Sobolev-type inequalities for a quadratic-plus-quartic potential in three dimensions

(a) A particle in three dimensions has H = −∇² + V with V = r⁴/4 + 9r² (ħ²/2m = 1). E₀ is its lowest energy with angular momentum ℓ = 1. Bound E₀ from below by integrals over the classically allowed region.
(b) As in (a), with V = r⁴ + 9r².
(c) As in (a), with V = 9r⁴ + 9r².

Bounds are rounded outwards (lower ones down, upper ones up), and integrals are rounded up. Gaps and percentages come from the rounded numbers as printed.

(a) Writing ψ = rYf(r), with Y a spherical harmonic, makes f a radial function in 5 dimensions, with ∇²f = f″ + 4f′/r and weight r⁴.

On the line, a well −v binds with energy at most κ², where κ^(2p − 1) = Cₚ∫vᵖ, C₁ = 1/2, C₂ = 3/16 and C₃ = 5/36 (Keller's sharp form of Sobolev's inequality). In the variable ln r, H ≥ μ says that the well r²(μ − V) binds with κ ≤ 3/2. V increases, so for μ = V(R) it is enough that Cₚ∫r^(2p − 1)(μ − V)ᵖ dr over (0, R) is at most (3/2)^(2p − 1).

With r = Rs, μ − V = a(1 − s⁴) + b(1 − s²), where a = R⁴/4 and b = 9R². Let Iₚ = ∫r^(2p − 1)(μ − V)ᵖ over (0, R).

I₁ = R²(a/3 + b/4) = R⁶/12 + 9R⁴/4. At R = 1.05, with each term rounded up, that is at most 0.112 + 2.735 = 2.847, within the allowed 3, so E₀ ≥ (1/4)·1.05⁴ + 9·1.05² > 10.2263.

I₂ = R⁴(a²/12 + 7ab/60 + b²/24) = R¹²/192 + 21R¹⁰/80 + 27R⁸/8. At R = 1.21, with each term rounded up, that is at most 0.06 + 1.77 + 15.51 = 17.34, within the allowed 18, so E₀ ≥ (1/4)·1.21⁴ + 9·1.21² > 13.7127.

I₃ = R⁶(8a³/315 + 29a²b/560 + ab²/28 + b³/120) = R¹⁸/2520 + 261R¹⁶/8960 + 81R¹⁴/112 + 243R¹²/40. At R = 1.18, with each term rounded up, that is at most 0.01 + 0.42 + 7.34 + 44.28 = 52.05, within the allowed 2187/40, so E₀ ≥ (1/4)·1.18⁴ + 9·1.18² > 13.0162.

Upper bound. The mean energy of any trial state is at least E₀. The state f = e^(−ar²/2) has ⟨rⁿ⁺²⟩/⟨rⁿ⟩ = (n + 5)/(2a), and kinetic energy 5a/2. So ⟨H⟩ = 5a/2 + 35/(16a²) + 45/(2a), which has a minimum near a = 3.09, and a = 3 gives E₀ ≤ 15/2 + 35/144 + 15/2 = 2195/144 < 15.2431.

So 13.7127 ≤ E₀ ≤ 15.2431, a gap of 10% of the height above the bottom of the well. Numerically (uncertified) E₀ ≈ 15.23518. On the same scale the lower bounds 10.2263, 13.7127 and 13.0162 miss it by 33%, 10% and 15%, and the upper by 0.052%.

(b) With r = Rs, μ − V = a(1 − s⁴) + b(1 − s²), where a = R⁴ and b = 9R².

I₁ = R²(a/3 + b/4) = R⁶/3 + 9R⁴/4. At R = 1.03, with each term rounded up, that is at most 0.399 + 2.533 = 2.932, within the allowed 3, so E₀ ≥ 1.03⁴ + 9·1.03² > 10.673.

I₂ = R⁴(a²/12 + 7ab/60 + b²/24) = R¹²/12 + 21R¹⁰/20 + 27R⁸/8. At R = 1.17, with each term rounded up, that is at most 0.55 + 5.05 + 11.86 = 17.46, within the allowed 18, so E₀ ≥ 1.17⁴ + 9·1.17² > 14.193.

I₃ = R⁶(8a³/315 + 29a²b/560 + ab²/28 + b³/120) = 8R¹⁸/315 + 261R¹⁶/560 + 81R¹⁴/28 + 243R¹²/40. At R = 1.14, with each term rounded up, that is at most 0.27 + 3.8 + 18.12 + 29.27 = 51.46, within the allowed 2187/40, so E₀ ≥ 1.14⁴ + 9·1.14² > 13.385.

Upper bound. The state f = e^(−ar²/2) has ⟨rⁿ⁺²⟩/⟨rⁿ⟩ = (n + 5)/(2a), and kinetic energy 5a/2. So ⟨H⟩ = 5a/2 + 35/(4a²) + 45/(2a), which has a minimum near a = 3.33, and a = 10/3 gives E₀ ≤ 25/3 + 63/80 + 27/4 = 3809/240 < 15.871.

So 14.193 ≤ E₀ ≤ 15.871, a gap of 11% of the height above the bottom of the well. Numerically (uncertified) E₀ ≈ 15.8659. On the same scale the lower bounds 10.673, 14.193 and 13.385 miss it by 33%, 11% and 16%, and the upper by 0.032%.

(c) With r = Rs, μ − V = a(1 − s⁴) + b(1 − s²), where a = 9R⁴ and b = 9R².

I₁ = R²(a/3 + b/4) = 3R⁶ + 9R⁴/4. At R = 0.89, with each term rounded up, that is at most 1.491 + 1.412 = 2.903, within the allowed 3, so E₀ ≥ 9·0.89⁴ + 9·0.89² > 12.77.

I₂ = R⁴(a²/12 + 7ab/60 + b²/24) = 27R¹²/4 + 189R¹⁰/20 + 27R⁸/8. At R = 0.99, with each term rounded up, that is at most 5.99 + 8.55 + 3.12 = 17.66, within the allowed 18, so E₀ ≥ 9·0.99⁴ + 9·0.99² > 17.46.

I₃ = R⁶(8a³/315 + 29a²b/560 + ab²/28 + b³/120) = 648R¹⁸/35 + 21141R¹⁶/560 + 729R¹⁴/28 + 243R¹²/40. At R = 0.96, with each term rounded up, that is at most 8.88 + 19.65 + 14.71 + 3.73 = 46.97, within the allowed 2187/40, so E₀ ≥ 9·0.96⁴ + 9·0.96² > 15.93.

Upper bound. The state f = e^(−ar²/2) has ⟨rⁿ⁺²⟩/⟨rⁿ⟩ = (n + 5)/(2a), and kinetic energy 5a/2. So ⟨H⟩ = 5a/2 + 315/(4a²) + 45/(2a), which has a minimum near a = 4.73, and a = 14/3 gives E₀ ≤ 35/3 + 405/112 + 135/28 = 965/48 < 20.11.

So 17.46 ≤ E₀ ≤ 20.11, a gap of 13% of the height above the bottom of the well. Numerically (uncertified) E₀ ≈ 20.040. On the same scale the lower bounds 12.77, 17.46 and 15.93 miss it by 36%, 13% and 21%, and the upper by 0.35%.